A donor with three different masses

The masses along x, y and z are 1, 5/3 and 10. In effective atomic units H = ½p_x² + 0.3p_y² + 0.05p_z² − 1/r. Enclose E, the second level with odd parity under x → −x, odd parity under y → −y and odd parity under z → −z, in the 3D continuum.

Bounds are rounded outwards (lower ones down, upper ones up). Gaps and percentages come from the printed numbers.

Lowering every inverse mass to 0.1 leaves a Coulomb level with n = 5, so E ≥ −1/(2·0.1·5²) ≥ −0.20000.

To prove E ≥ ε, show that H − ε has at most one negative eigenvalue. For a share t of the kinetic energy, write H − ε = [t(p² + λ²)/2 − 1/r] + W. The bracket is diagonal in the Sturmians, which are Coulomb functions with the common exponent λ and ⟨1/r⟩ = 1. Its entries are tλn − 1, with n = radial nodes + ℓ + 1, so only the first few are negative. W is a sum of squares ‖Xψ‖². Projecting each Xψ on a few Sturmians can only lower it, and leaves a finite matrix (Bazley–Fox).

Take t = 0.1, λ = 1.45 and ε = −0.10513, so that W = 0.45p_x² + 0.25p_y² + 0.000005. Drop the last term, which is positive. Let c₁ to c₅ be ψ's coefficients on (nℓ, abs(m)) = (4f, 2), (5f, 2), (6f, 2), (6h, 4), (6h, 2). The bracket is nonnegative on all others, and on these it gives
  −0.42c₁² − 0.275c₂² − 0.13c₃² − 0.13c₄² − 0.13c₅².
Projected on n ≤ 5, the term in p_x² adds
  0.8203(c₁ + (5√2/44)c₂ − (1/11)c₃ − (7√15/44)c₄ + (7√5/44)c₅)²
  + 0.4449(c₂ + (√2/3)c₃ + (√30/30)c₄ − (√10/30)c₅)²
  + 0.3263(c₃)²
  + 0.3263(c₄)²
  + 0.3263(c₅)².
The term in p_y² adds
  0.4557(c₁ + (5√2/44)c₂ − (1/11)c₃ + (7√15/44)c₄ + (7√5/44)c₅)²
  + 0.2472(c₂ + (√2/3)c₃ − (√30/30)c₄ − (√10/30)c₅)²
  + 0.1813(c₃)²
  + 0.1813(c₄)²
  + 0.1813(c₅)².
The sum has the diagonal 0.856, 0.450, 0.542, 0.885, 0.547. Eliminating c₅ down to c₁ gives the pivots 0.547, 0.872, 0.531, 0.272, 0.247. With no negative pivots, E ≥ −0.10513.

Now every square is projected on n ≤ N + 1 and ℓ ≤ max ℓ + 1. The upper bound is Rayleigh–Ritz's on n ≤ N, with its own λ, and both are checked in interval arithmetic.
N | max ℓ | functions | λ | t | lower | upper | gap/binding | seconds, given λ
5 | 4 | 2 | 1.3 | 0.097 | −0.082 | −0.035 | 1.0 | 0.08
6 | 5 | 5 | 1.2 | 0.093 | −0.067 | −0.0375 | 0.63 | 0.07
8 | 7 | 14 | 1 | 0.099 | −0.0533 | −0.0435 | 0.21 | 0.08
10 | 9 | 30 | 1 | 0.097 | −0.0490 | −0.0456 | 0.072 | 0.1
13 | 12 | 70 | 0.8 | 0.099 | −0.04722 | −0.04664 | 0.012 | 0.1
17 | 13 | 154 | 1 | 0.093 | −0.046990 | −0.046857 | 0.0028 | 0.2
23 | 15 | 336 | 1 | 0.093 | −0.046944 | −0.046911 | 7.0e-4 | 0.5
31 | 18 | 672 | 0.8 | 0.099 | −0.0469328 | −0.0469254 | 1.6e-4 | 2
The binding energy obeys 0.0469254 ≤ −E ≤ 0.0469328, and relative gaps use its lower end. The earlier lower bounds fall short of the best upper one by 326% (heaviest mass) and 124% (the worked projection).

At N = 17 and ε = −0.046990, W = 0.4535p_x² + 0.2535p_y² + 0.0035p_z² + 0.00049. Without the term in p_x², the bound is −0.102; without p_y², the bound is −0.080; without p_z², the bound is −0.04789.

Keeping only the lowest angular momenta, at N = 17 and the same λ, with t searched afresh:
max ℓ | its weight in ψ at N = 31 (uncertified) | lower | upper
3 | 0.6470 | none found | −0.0352
5 | 0.2091 | none found | −0.0416
7 | 0.0956 | −0.0501 | −0.0447
9 | 0.0349 | −0.04791 | −0.04611
11 | 0.0102 | −0.04718 | −0.04667

The best Ritz function's moments (uncertified) are ⟨1/r⟩ ≈ 0.0939, ⟨x²⟩ ≈ 79.6, ⟨y²⟩ ≈ 60.0, ⟨z²⟩ ≈ 42.4, ⟨p_x²⟩ ≈ 0.0384, ⟨p_y²⟩ ≈ 0.0524 and ⟨p_z²⟩ ≈ 0.240.

Other levels, bounded the same way:
sector | level | lower | upper | level − E ≥ | ≤
even in x, even in y, even in z | 1 | −1.12129 | −1.12107 | −1.07437 | −1.07413
even in x, even in y, odd in z | 1 | −0.456669 | −0.456637 | −0.409744 | −0.409704
even in x, odd in y, even in z | 1 | −0.243250 | −0.243234 | −0.196325 | −0.196301
odd in x, odd in y, odd in z | 1 | −0.066346 | −0.066341 | −0.019421 | −0.019408

Varying the mass along z:
mass along z | binding at least | at most
3 | 0.033482 | 0.033483
7 | 0.042706 | 0.042711
10 | 0.046925 | 0.046933
14 | 0.05091 | 0.05107